Rydberg blockade on a 14-site fragment of the body-centred cubic lattice, at detuning Δ = −1

Among 14 atoms, the blockaded pairs are 1–3, 1–4, 2–3, 2–4, 3–5, 3–6, 3–7, 3–8, 4–7, 4–8, 4–9, 4–10, 5–11, 6–11, 7–11, 7–12, 8–11, 8–12, 9–12, 10–12, 11–13, 11–14, 12–13, 12–14. No such pair may be doubly excited. In units of half the Rabi frequency, H = −Σ σˣᵢ − Δk on the allowed configurations, where k counts excited atoms and Δ = −1. Bound the lowest energy E₀.

Bounds, including those on Hψ/ψ, ⟨k⟩ and the cliques' levels, are rounded outwards (lower ones down, upper ones up). Widths come from the printed bounds.

Keeping the blockade only inside the cliques {1}, {2}, {3,7}, {4,10}, {5}, {6}, {8,11}, {9,12}, {13}, {14} enlarges the space, which can only lower the energy. Each clique is then a superatom whose drive grows as √size, with lowest level −(−1 + √(1 + 4×2))/2 = −1 and −(−1 + √(1 + 4×1))/2 > −0.619, so E₀ ≥ −4×1 − 6×0.619 = −7.714.

Off-diagonal elements are ≤ 0, so E₀ ≥ min Hψ/ψ for any ψ > 0 (Barta). The N(k) configurations with k excitations leave at most F(k) atoms free to be excited. Take ψ = 0.56ᵏ. Then Hψ/ψ (last column) is lowest for an excited set that leaves the most free:
k | N | such a set | its free atoms | F | −k/0.56 + k − 0.56F ≥
0 | 1 | {} | {1…14} | 14 | −7.84
1 | 14 | {1} | {2,5…14} | 11 | −6.95
2 | 67 | {1,2} | {5…14} | 10 | −7.18
3 | 156 | {1,2,5} | {6…10,12,13,14} | 8 | −6.84
4 | 231 | {1,2,5,6} | {7,8,9,10,12,13,14} | 7 | −7.07
5 | 256 | {1,2,5,6,7} | {8,9,10,13,14} | 5 | −6.73
6 | 210 | {1,2,5,6,7,8} | {9,10,13,14} | 4 | −6.96
7 | 120 | {1,2,5…9} | {10,13,14} | 3 | −7.18
8 | 45 | {1,2,5…10} | {13,14} | 2 | −7.41
9 | 10 | {1,2,5…10,13} | {14} | 1 | −7.64
10 | 1 | {1,2,5…10,13,14} | {} | 0 | −7.86
So this ψ gives E₀ ≥ −7.86. From above, ψ = 0.55ᵏ weights the rows by N×0.3025ᵏ, mostly k = 0 (5.4%), k = 1 (22.9%), k = 2 (33.2%), k = 3 (23.4%), k = 4 (10.5%) and k = 5 (3.5%). The unrounded weights give ⟨k⟩ ≥ 2.254, so E₀ ≤ −(−1 + 2/0.55)⟨k⟩ ≤ −5.94.

Now let ψ be any function of k. Barta gives E₀ ≥ −7.02 if every ratio r(k) = ψ(k+1)/ψ(k) has F(k)r(k) ≤ 7.02 + k − k/r(k−1). Rounding each down:
  r(0) = 7.02/14 → 0.5014
  r(1) = (7.02 + 1 − 1/0.5014)/11 → 0.5477
  r(2) = (7.02 + 2 − 2/0.5477)/10 → 0.5368
  r(3) = (7.02 + 3 − 3/0.5368)/8 → 0.5539
  r(4) = (7.02 + 4 − 4/0.5539)/7 → 0.5426
  r(5) = (7.02 + 5 − 5/0.5426)/5 → 0.561
  r(6) = (7.02 + 6 − 6/0.561)/4 → 0.5812
  r(7) = (7.02 + 7 − 7/0.5812)/3 → 0.6586
  r(8) = (7.02 + 8 − 8/0.6586)/2 → 1.4365
  r(9) = (7.02 + 9 − 9/1.4365)/1 → 9.7547
and finally 7.02 + 10 − 10/9.7547 ≈ 16 ≥ 0. This is a tridiagonal eigenproblem with squared off-diagonals (k+1)F(k) = 14, 22, 30, 32, 35, 30, 28, 24, 18, 10. Rayleigh's upper bound replaces F(k) by its mean (k+1)N(k+1)/N(k), giving 14, 2²×67/14 ≈ 19.1, 3²×156/67 ≈ 21.0, 4²×231/156 ≈ 23.7, 5²×256/231 ≈ 27.7, 6²×210/256 ≈ 29.5, 7²×120/210 ≈ 28.0, 8²×45/120 ≈ 24.0, 9²×10/45 ≈ 18.0, 10²×1/10 ≈ 10.0.

Or each excited atom brings its own factor:
atoms | neighbours | factor | true occupation ≈
1, 2, 5, 6, 9, 10, 13, 14 | 1: {3,4} | 0.58 | 0.25
7, 8 | 7: {3,4,11,12} | 0.58 | 0.23
3, 4, 11, 12 | 3: {1,2,5,6,7,8} | 0.36 | 0.01
Of the 1111 configurations, none is worse than the first of these three:
  {1,2,5…10,13,14} excited, none free: 10 − 10/0.58 ≥ −7.242
  none excited, all free: −10×0.58 − 4×0.36 ≥ −7.240
  {3,4,11,12} excited, none free: 4 − 4/0.36 ≥ −7.112
So E₀ ≥ −7.242, against −7.86 with one factor.

Barta's and Rayleigh's bounds, each optimized separately, with parameters counted after symmetry and widths relative to the 6.3282 that driving provably gains:
  ψ(k), from the two tridiagonal eigenvalues (10 parameters): [−7.0189, −6.0057], 16%
  a factor per excited atom (3 parameters): [−7.2291, −6.3216], 14%
  × a function of k (12 parameters): [−6.6730, −6.3252], 5.5%
  × a factor per free atom (15 parameters): [−6.3693, −6.3279], 0.65%
  × second-neighbour pair factors (20 parameters): [−6.3459, −6.3280], 0.28%
  eigenvector (all 1111 configurations): [−6.3283, −6.3282]

Eigenvectors also give E₀ ≥ −5.7549 at Δ = −1.25 and −7.0227 at −0.75. By concavity in Δ, the ground state's ⟨k⟩ lies between 4(6.3282 − 5.7549) = 2.2932 and 4(7.0227 − 6.3282) = 2.778.